Hydrogen in a spherical cavity with a Robin wall: Temple and Lehmann bounds

In atomic units, H = −½∇² − 1/r acts in the 3D continuum region r < 1.5, with ∂ψ/∂r = 0.25ψ at r = 1.5. Enclose E, the lowest level with ℓ = 1. Levels are counted within that sector.

Bounds, including intermediate ones, are rounded outwards (lower ones down, upper ones up). Gaps come from the printed numbers.

If E < ρ ≤ E₂, the second level, then (H − E)(H − ρ) ≥ 0. That gives Temple's E ≥ ⟨H⟩ − variance/(ρ − ⟨H⟩) whenever ⟨H⟩ < ρ. A polynomial with one node whose local energy Hψ/ψ is proved to exceed 6.22 shows that E₂ does too. Rounding down, take ρ = 6.2.

Put r = 1.5x and write the radial function as r f(x). On 0 < x < 1,
  Hf = [−2x f″ − 8f′ − 6f]/(9x).
The measure is x⁴ dx, and f needs f′(1) = −(5/8)f(1). The first three basis functions are
  f₁ = 13 − 5x,  Hf₁ = −(38/9)/x + 10/3
  f₂ = 21x − 13x²,  Hf₂ = −(56/3)/x + 134/9 + (26/3)x
  f₃ = 29x² − 21x³,  Hf₃ = −580/9 + (194/3)x + 14x²
i, j | ⟨fᵢ, fⱼ⟩ | ⟨fᵢ, Hfⱼ⟩ | ⟨Hfᵢ, Hfⱼ⟩
1, 1 | 1649/105 | −65/18 | 274/243
1, 2 | 811/56 | −2938/945 | 109/45
2, 2 | 487/36 | −221/140 | 1108/105
1, 3 | 1115/84 | −2027/756 | 1294/405
2, 3 | 4513/360 | −3/7 | 3413/210
3, 3 | 5809/495 | 199/140 | 5521/189

Alone, f₁ has ⟨H⟩ = −2275/9894 ≈ −0.229937 and variance 0.01893. Subtracting 0.01893/6.430 ≈ 0.002944 gives E ≥ −0.23289.
The 2×2 secular equation 919215ε² − 5549112ε − 1341064 = 0 has roots −0.23270 and 6.2695 (rounded up), so E ≤ −0.23270. Lehmann's vector, which maximizes the Temple bound, is near
  f = 6f₁ − f₂ = 78 − 51x + 13x²,
  Hf = −(20/3)/x + 46/9 − (26/3)x,
with ⟨H⟩ ≈ −0.23270179 and variance 3.489e-4. Subtracting 3.489e-4/6.433 ≈ 0.00005424 gives E ≥ −0.2327561.
The 3×3 secular equation ε³ − 23.54009ε² + 104.1953ε + 25.53579 ≈ 0 has roots −0.23271, 6.2687 and 17.505 (rounded up), so E ≤ −0.23271. Lehmann's vector is near
  f = 130f₁ − 29f₂ + 4f₃ = 1690 − 1259x + 493x² − 84x³,
  Hf = −(68/9)/x − 2306/9 + (22/3)x + 56x²,
with ⟨H⟩ ≈ −0.23271061 and variance 5.929e-5. Subtracting 5.929e-5/6.433 ≈ 0.00000922 gives E ≥ −0.23271983.

The gap is given relative to Δ = E₂ − E ≈ 6.46:
functions | Ritz upper | Temple with Ritz's vector | Lehmann lower | gap/Δ | seconds
1 | −0.2299 | −0.2329 | −0.2329 | 4.6e-4 | 0.001
2 | −0.232701 | −0.232757 | −0.232757 | 8.7e-6 | 0.002
3 | −0.23271969 | −0.23272017 | −0.23271981 | 1.9e-8 | 0.003

The sector's lowest level of H + gr² is concave in g, with slope ⟨r²⟩. Local-energy bounds put it above −0.08214 at g = 0.1, above −0.38405 at g = −0.1 and below −0.23271 at g = 0. The two chords give 1.5057 ≤ ⟨r²⟩ ≤ 1.5134.